Band bottom of a square array of quantum dots with plane group p4

A particle in the infinite continuum has H = −∇²/(4π²) + V. The cell is spanned by perpendicular vectors of length 1. With centres in fractional coordinates, V = −15 in a disc of radius 0.07 centred at (0, 0); V = −8 in discs of radius 0.14 centred at (0.15, 0.65), (0.35, 0.15), (0.65, 0.85) and (0.85, 0.35); and V = 0 elsewhere. Bound its least energy E₀.

Bounds are rounded outwards (lower ones down, upper ones up), and each term in a sum's upper bound is rounded up. Percentage widths come from the printed numbers.

The discs fill f = π×0.07² ≈ 0.01539 and 4×π×0.14² ≈ 0.2463 of the cell. So ⟨V⟩ ≈ −2.2013, its variance is σ² ≈ 14.38, and −15 ≤ E₀ ≤ −2.20. Wave vectors are listed in the reciprocal basis, so exp(2πi G·r) is periodic for integers G = (h, j), and |G|² = h² + j². The ground state is periodic, and every wave but the constant has kinetic energy t = |G|² ≥ 1. Temple's bound fails, since 1 − 15 doesn't exceed ⟨V⟩. Capping all those t at 1 lowers H to 1 + V minus the projector on the constant. So E is a lower bound if 1 + V − E is positive, with harmonic mean at least 1. At E = −14.02 that mean is 1/(0.01539/0.02 + 0.2463/7.02 + 0.73831/15.02) ≈ 1.171.

The Fourier coefficients are V(G) = Σ V f F S, where F = 2J₁(x)/x at x = 2π|G| × radius, and S is the mean of exp(−2πi G·r) over the centres. Let w sum |V(G)|² over a set of equivalent G, so that by Parseval the w total σ². Off the constant, H ≥ t − 15, so by the Schur complement any E below −14 with Σ w/(t − 15 − E) ≤ ⟨V⟩ − E is a lower bound. Try E = −14.03, with F and w calculated from unrounded values:

G | count | t | x | F | S | w | w/(t − 0.97) ≤
(1, 0) | 4 | 1 | 0.44, 0.88 | 0.976, 0.906 | 1, 0 | 0.203164 | 6.773
(1, 1) | 4 | 2 | 0.62, 1.24 | 0.952, 0.819 | 1, −0.345 | 0.4553 | 0.443
(2, 0) | 4 | 4 | 0.88, 1.76 | 0.906, 0.660 | 1, −0.309 | 0.148 | 0.049
(2, 1) | 4 | 5 | 0.98, 1.97 | 0.884, 0.588 | 1, 0.769 | 4.806 | 1.193
(1, 2) | 4 | 5 | 0.98, 1.97 | 0.884, 0.588 | 1, −0.769 | 1.893 | 0.470
(2, 2) | 4 | 8 | 1.24, 2.49 | 0.819, 0.402 | 1, 0.095 | 0.280 | 0.040
(3, 0) | 4 | 9 | 1.32, 2.64 | 0.798, 0.348 | 1, 0 | 0.136 | 0.017
(3, 1) | 4 | 10 | 1.39, 2.78 | 0.777, 0.299 | 1, 0.559 | 1.035 | 0.115
(1, 3) | 4 | 10 | 1.39, 2.78 | 0.777, 0.299 | 1, 0.559 | 1.035 | 0.115

The remaining 4.39, or 31% of σ², has t ≥ 13 and adds at most 0.365. The total, 9.580, is under ⟨V⟩ − E ≥ 11.828, so E₀ ≥ −14.03, which is worse than −14.02.

Now keep all waves below t = Λ, and write [g] for a function's matrix in them. Schur's bound subtracts ([V²] − [V]²)/(Λ − 15 − E) from [V]. Capping the kinetic energy at Λ replaces [V] by [1/(Λ + V − E)]⁻¹ − Λ + E, since a positive g is at least [1/g]⁻¹. Either way, E is a lower bound if t plus that matrix has no eigenvalue below E.

waves | Λ | Ritz (upper) | Schur | capped | width/(⟨V⟩ − E₀) | time
1 | 1 | −2.20 | −15.12 | −14.02 | 461% | 4 ms
9 | 4 | −3.09 | −13.24 | −11.43 | 325% | 7 ms
21 | 8 | −4.13 | −11.44 | −8.86 | 185% | 5 ms
69 | 25 | −4.54 | −6.28 | −5.41 | 34% | 10 ms
193 | 64 | −4.73 | −4.92 | −4.89 | 6.2% | 51 ms
593 | 193 | −4.764 | −4.795 | −4.794 | 1.2% | 0.5 s

So −4.794 ≤ E₀ ≤ −4.764. The table's percentages take ⟨V⟩ − E₀ as 2.5627. From 69 waves on, the width falls about as Λ^−1.6. The Ritz state has kinetic energy 3.5, and 42% and 26% of its weight in the two sets of discs, which fill 1.5% and 25%.

Second-order perturbation theory has Σw/t ≈ 0.203 + 0.228 + 0.037 + 0.961 + 0.379 + 0.035 + 0.015 + 0.104 + 0.104, plus at most 0.338. Its energy, in [−4.61, −4.26], is provably too high.

At other strengths:

V scaled by | ⟨V⟩ | capped, one wave | E₀ from 193 waves
−1 | 2.20 | 0.23 | [0.945, 0.955]
0.25 | −0.55 | −2.78 | [−0.702, −0.699]
1 | −2.20 | −14.02 | [−4.89, −4.73]
4 | −8.81 | −59.02 | [−43.8, −41.6]